Casimir inequalities for the spin-1 Heisenberg comb on a J₁–J₂ backbone

Each cell n ∈ ℤ has spins aₙ and bₙ of length 1 (ħ = 1), and

H = Σₙ [2 aₙ·aₙ₊₁ + aₙ·bₙ − 2 aₙ·aₙ₊₂].

Bound the ground-state energy per cell, e, in exact rationals by adding angular momenta.

Bounds and percentage ranges are rounded outwards (lower ends down, upper ends up). The gap and percentages come from the printed bounds.

Averaged over n, let x = ⟨aₙ·aₙ₊₁⟩, y = ⟨aₙ·bₙ⟩ and z = ⟨aₙ·aₙ₊₂⟩, so that e = 2x + y − 2z. A block here is two groups of spins, with one coupling inside each and one between them. The pairs in a group of total length A add up to [A(A + 1) − Σs(s + 1)]/2, and groups of lengths A ≥ B have a scalar product in [−B(A + 1), AB]. A block's lowest level is a linear inequality on the means, and a linear program combines these.

Single bonds give x ≥ −2, y ≥ −2 and z ≤ 1, so e ≥ −4 − 2 − 2 = −8.

Blocks of three spins:
- a₂·(a₁ + a₃) ≥ −1×(2 + 1), so x ≥ −3/2 (the last optimum had −2).
- a₁·(b₁ + a₂) ≥ −1×(2 + 1), so x + y ≥ −3 (was −4).
Then e = x + (x + y) − 2z ≥ −3/2 − 3 − 2 = −13/2 = −6.5. An optimal point is x = −3/2, y = −3/2, z = 1.

Blocks of four spins:
- a₂·(a₁ + b₂ + a₃) ≥ −1×(3 + 1), so 2x + y ≥ −4 (was −9/2).
Then e = (2x + y) − 2z ≥ −4 − 2 = −6. An optimal point is x = −1, y = −2, z = 1. Such blocks of five or six gain nothing in x, y and z alone.

All two-group blocks of up to six among nine consecutive spins (ordered a₁, b₁, a₂, …), with 13 unknowns, stay at −6.

From above, take products of blocks in which two groups at full length are coupled to their least total spin. The projection theorem gives the moments, and a bond between blocks has their product. Periods of 1, 2, 3 and 4 cells were searched.
- Single spins, repeated every two cells: point a₁, b₂ up and b₁, a₂ down. Then x = −1, y = −1 and z = 1, so e ≤ −5.
- Pairs: nothing lower was found.
- Up to five spins: nothing lower was found.

Numerically, locally translation-invariant density matrices on 7 spins certify e ≥ −5.845 (0.5 s for the best cluster tried), and a matrix-product state of bond dimension 32 certifies e ≤ −5.548 (2 s). The gap between the rational bounds −6 and −5 is 1.00, about 18% of |e| ≈ 5.548. By the numerical bounds, the rational lower bound's own error is 15 to 46% of that gap.

The matrix-product state has x = −1.247, y = −1.187 and z = 0.933 (uncertified). Its excess over −6, which includes its own error, is the sum of each inequality's slack times its multiplier:

inequality | slack | multiplier | product
2x + y ≥ −4 | 0.319 | 1 | 0.319
z ≤ 1 | 0.067 | 2 | 0.134

These products, from the rounded means, add up to 0.453.